Do 3pσ and 3dπ cross in NeLi¹²⁺?

An electron in ℝ³ has H = −½Δ − 10/r_A − 3/r_B in atomic units, with A and B fixed R apart. In ξ = (r_A+r_B)/R and η = (r_B−r_A)/R, the level 3pσ has axial angular momentum m = 0, one node in ξ and one node in η, and 3dπ has m = 1, no node in ξ and one node in η (the names are those of the united atom). Are their energies E(R) ever equal?

Bounds are rounded outwards (lower ones down, upper ones up). The column "apart by at least" and the percentage come from the printed bounds.

3pσ starts from charge 13's 3p as −169/18 − (676/27)R². 2sσ and 3pσ never cross, so at large R they end at −25/2 (n = 2 on A) and −50/9 (n = 3 on A), 3pσ with parabolic numbers n₁ = 1, n₂ = 1. There it is about −50/9 − 3/R.
3dπ starts from charge 13's 3d as −169/18 − (338/189)R². 2pπ and 3dπ never cross, so at large R they end at −25/2 (n = 2 on A) and −50/9 (n = 3 on A), 3dπ with parabolic numbers n₁ = 0, n₂ = 1. There it is about −50/9 − 3/R − 27/(20R²).
These series put 3pσ lower at small R and 3dπ lower at large R.

With E = −2p²/R², 2r_Ar_B(H−E) is the sum of X = −∂(ξ²−1)∂ + m²/(ξ²−1) + p²(ξ²−1) − 13Rξ on ξ > 1 and Y = −∂(1−η²)∂ + m²/(1−η²) + p²(1−η²) − 7Rη on |η| < 1. 3pσ pairs X's second eigenvalue α with Y's second β, and 3dπ the lowest with the second. As α + β grows with p and vanishes at the level, a level is above a trial energy exactly when its α + β > 0 there. On Laguerre and Legendre series, X and Y are diagonal plus a sum of squares. Dropping the squares beyond a cut gives exact floors under α and β, and zeroing the coefficients beyond it gives ceilings.
At R = 0.4 and p = 0.88, 3pσ has α ≤ −2.96 and β ≤ 2.89, so α + β ≤ −0.07; 3dπ has α ≥ −6.43 and β ≥ 6.54, so α + β ≥ 0.11. So 3pσ < −2(0.88/0.4)² < 3dπ.
At R = 0.6 and p = 1.3, 3pσ has α ≥ −3.6 and β ≥ 3.7, so α + β ≥ 0.1; 3dπ has α ≤ −7.28 and β ≤ 7.21, so α + β ≤ −0.07. So 3dπ < −2(1.3/0.6)² < 3pσ.
Hence they cross between 0.4 and 0.6. At 0.6, cuts at N Laguerre and L Legendre terms give:
N | L | 3dπ | 3pσ | apart by at least | time
3 | 3 | [−10.8, −9.3] | [−10.1, −9.0] | overlap | 6 ms
3 | 5 | [−9.475, −9.469] | [−9.197, −9.183] | 0.272 | 5 ms
3 | 7 | [−9.470, −9.469] | [−9.184, −9.183] | 0.285 | 5 ms

Bisecting [0.4, 0.6], with cuts that enclose each level to 1/30 of their difference before rounding:
R | 3pσ | 3dπ | lower | N, L (each the larger of the two levels')
0.5 | [−9.509, −9.508] | [−9.525, −9.523] | 3dπ | 3, 6
0.45 | [−9.68, −9.66] | [−9.54, −9.53] | 3pσ | 3, 5
0.48 | [−9.574, −9.573] | [−9.530, −9.528] | 3pσ | 3, 6
0.49 | [−9.542, −9.540] | [−9.527, −9.526] | 3pσ | 3, 6
0.495 | [−9.52479, −9.52477] | [−9.52534, −9.52532] | 3dπ | 4, 7
0.492 | [−9.5347, −9.5344] | [−9.5262, −9.5261] | 3pσ | 4, 6
0.494 | [−9.5281, −9.5279] | [−9.5257, −9.5256] | 3pσ | 4, 7
A crossing lies in [0.494, 0.495], a range of 0.20%. The product RE falls as R grows, by the virial theorem, so the energy there is between 0.495×(−9.5248)/0.494 ≥ −9.545 and 0.494×(−9.528)/0.495 ≤ −9.508, using long cuts for 3pσ's floor at 0.495 and its ceiling at 0.494.

There, uncertified, 3pσ has kinetic energy 7.92, ⟨ξ⟩ = 2.21 and ⟨η⟩ = −0.19 in its eigenfunctions of X and Y, and 3dπ has 9.39, 2.54 and −0.07, so the slopes differ by 1.47/0.494 ≈ 3.0.

Since RE falls, on a stretch [x, y] the difference 3pσ − 3dπ is at least (y × 3pσ's floor at y − x × 3dπ's ceiling at x)/y:
on [1.09, 1.2], (1.09×8.72 − 1.2×7.78)/1.2 ≥ 0.140;
on [0.991, 1.09], (0.991×8.91 − 1.09×7.97)/1.09 ≥ 0.130;
on [0.907, 0.991], (0.907×9.06 − 0.991×8.16)/0.991 ≥ 0.132;
on [0.837, 0.907], (0.837×9.17 − 0.907×8.34)/0.907 ≥ 0.122;
on [0.78, 0.837], (0.78×9.26 − 0.837×8.51)/0.837 ≥ 0.119;
on [0.733, 0.78], (0.733×9.32 − 0.78×8.66)/0.78 ≥ 0.0984;
on [0.695, 0.733], (0.695×9.37 − 0.733×8.79)/0.733 ≥ 0.0942;
on [0.6, 0.617], (0.6×9.46 − 0.617×9.13)/0.617 ≥ 0.0693.
With 3 more such stretches, not shown, that excludes a crossing from 0.6 to 1.2.